Ground-state bootstrap of two coupled Kerr oscillators and one linear mode

Bosonic modes a, b and c have, with no cut-off on the number of quanta,
  H = a†²a² − a†a + b†²b² + 2c†c + 0.25(a†b + b†a) − 0.5(b†c + c†b) − (a†c + c†a).
Bound its lowest eigenvalue E₀ on both sides.

Bounds, including derived ones, are rounded outwards (lower ones down, upper ones up). Widths, growth factors and percentages come from the printed numbers.

H conserves a†a + b†b + c†c. Means are taken in a ground state, averaged over all phase rotations that fix H and complex conjugation, so they are real. The equations of motion are
  [a, H] = 2a†a² − a + 0.25b − c
  [b, H] = 2b†b² + 0.25a − 0.5c
  [c, H] = −a − 0.5b + 2c
Stationarity, ⟨[O, H]⟩ = 0, gives
  O = a†b: −2⟨a†b†a²⟩ + 2⟨b†²ab⟩ + 0.25⟨a†a⟩ + ⟨b†a⟩ − 0.5⟨c†a⟩ − 0.25⟨b†b⟩ + ⟨c†b⟩ = 0
  O = c†b: 2⟨b†c†b²⟩ + ⟨b†a⟩ + 0.25⟨c†a⟩ + 0.5⟨b†b⟩ − 2⟨c†b⟩ − 0.5⟨c†c⟩ = 0
  O = c†a: 2⟨a†c†a²⟩ + ⟨a†a⟩ + 0.5⟨b†a⟩ − 3⟨c†a⟩ + 0.25⟨c†b⟩ − ⟨c†c⟩ = 0
No operator lowers the ground energy, so ⟨O†[H, O]⟩ ≥ 0:
  O = a: −2⟨a†²a²⟩ + ⟨a†a⟩ − 0.25⟨b†a⟩ + ⟨c†a⟩ ≥ 0
  O = a†: 2⟨a†²a²⟩ + 3⟨a†a⟩ + 0.25⟨b†a⟩ − ⟨c†a⟩ − 1 ≥ 0
  O = b: −2⟨b†²b²⟩ − 0.25⟨b†a⟩ + 0.5⟨c†b⟩ ≥ 0
  O = b†: 2⟨b†²b²⟩ + 0.25⟨b†a⟩ + 4⟨b†b⟩ − 0.5⟨c†b⟩ ≥ 0
  O = a†a: −0.25⟨b†a⟩ + ⟨c†a⟩ ≥ 0
  O = a†b: 2⟨a†²b†a²b⟩ − 2⟨a†b†²ab²⟩ − 0.25⟨a†b†a²⟩ + 3⟨a†b†ab⟩ + 0.5⟨a†c†ab⟩ + 0.25⟨b†²ab⟩ − ⟨b†c†ab⟩ − 2⟨b†²b²⟩ − 0.25⟨b†a⟩ − ⟨b†b⟩ + 0.5⟨c†b⟩ ≥ 0

A product of two consecutive integers is nonnegative, so it may be subtracted:
  H − 0.501(a†a − 1)(a†a − 2) − 0.0632(b†b − 1)(b†b − 2) = 0.499a†²a² + 0.9368b†²b² + 0.002a†a + 0.25(a†b + b†a) − (a†c + c†a) + 0.1264b†b − 0.5(b†c + c†b) + 2c†c − 1.1284
This equals −1.64 + 0.9368(b†²)(b²) + Σ v†Gv, where the positive pivots of G's Gaussian elimination show that it is a sum of squares:
  v = (a†a, 1), G = [0.499, −0.499; −0.499, 0.5116], pivots ≈ 0.50, 0.013
    v†Gv = 0.499a†²a² − 0.499a†a + 0.5116
  v = (c, b, a), G = [2, −0.5, −1; −0.5, 0.1264, 0.25; −1, 0.25, 0.501], pivots ≈ 2.0, 0.0014, 0.0010
    v†Gv = 0.501a†a + 0.25(a†b + b†a) − (a†c + c†a) + 0.1264b†b − 0.5(b†c + c†b) + 2c†c
So E₀ ≥ −1.64. With squares only, the optimum has ⟨(a†a − 1)(a†a − 2)⟩ = −0.19, which no whole number of quanta allows. Imposing the sign of such products, near the mean numbers that diagonalization gives for the Kerr modes and their total, closes 23% of its distance from the best upper bound found below.

By themselves, squares O†O with O above weight 2 add nothing, since their leading terms can't cancel. They count in the rows that impose both ⟨O†O⟩ ≥ 0 and ⟨O†[H, O]⟩ ≥ 0, which do not use the products. The weights are 1 for a and b and 2 for c. The table has the least and greatest ⟨H⟩ that the constraints allow, for all O up to a weight, from exactly checked semidefinite duals. The width between them is relative to 0.854, the best upper bound's gain over the best coherent state, whose energy is about −0.566.

constraints | free moments | lower | upper | width | seconds
squares only | 12 | −1.688 | none | — | 0.06
squares and such products | 12 | −1.626 | none | — | 0.08
both, weight 2 | 19 | −1.688 | −0.283 | 1.6 | 0.1
both, weight 3 | 46 | −1.516 | −1.001 | 0.60 | 0.5
both, weight 4 | 91 | −1.420433636 | −1.420433635 | 1.2×10⁻⁹ | 2

A trial state with 18 oscillator states a mode gives E₀ ≤ −1.420433635. With constraints left out at weight 3, each bound's distance from the opposite end of the best interval, [−1.420433636, −1.420433635], grows by the factor in brackets:

restriction | lower | upper
O above weight 2 only annihilates | −1.688 (×2.8) | −0.285 (×2.7)
O above weight 2 has at most one creation operator | −1.517 (×1.0) | −0.316 (×2.6)
no O above weight 2 mixes modes | −1.633 (×2.2) | −0.979 (×1.1)
⟨O†[H, O]⟩ ≥ 0 only to weight 2, stationarity kept | −1.629 (×2.2) | −0.285 (×2.7)
⟨O†O⟩ only to weight 2 | −1.682 (×2.7) | −0.963 (×1.1)

With ⟨H⟩ at most the trial state's energy, the constraints bound other means, beside uncertified values.

mean of | certified at weight 3 | an optimum with squares only
a†a | [0.92, 1.47] | 1.25
b†b | [0.28, 0.97] | 1.00
c†c | [0.08, 0.42] | 0.38
a†²a² | [0.004, 0.89] | 0.31
a†b + b†a | [−1.1, 0.8] | 0 within 10⁻⁴
a†b†ab | [0.3, 1.4] | 1.25

The best coherent state, rounded to a = −0.9, b = 0.3 and c = −0.4, gives E₀ ≤ −0.560. On the Fock states |0, 0, 2⟩, |0, 1, 1⟩, |1, 0, 1⟩, |1, 1, 0⟩, |2, 0, 0⟩,
  H = [4, −0.5√2, −√2, 0, 0; −0.5√2, 2, 0.25, −1, 0; −√2, 0.25, 1, −0.5, −√2; 0, −1, −0.5, −1, 0.25√2; 0, 0, −√2, 0.25√2, 0],
and the vector (0.09, 0.3, 0.2, 1, −0.05) gives E₀ ≤ −1.4148. The ratio ⟨a†²a²⟩/⟨a†a⟩² is in [0.001, 1.1], which doesn't decide between bunching and antibunching.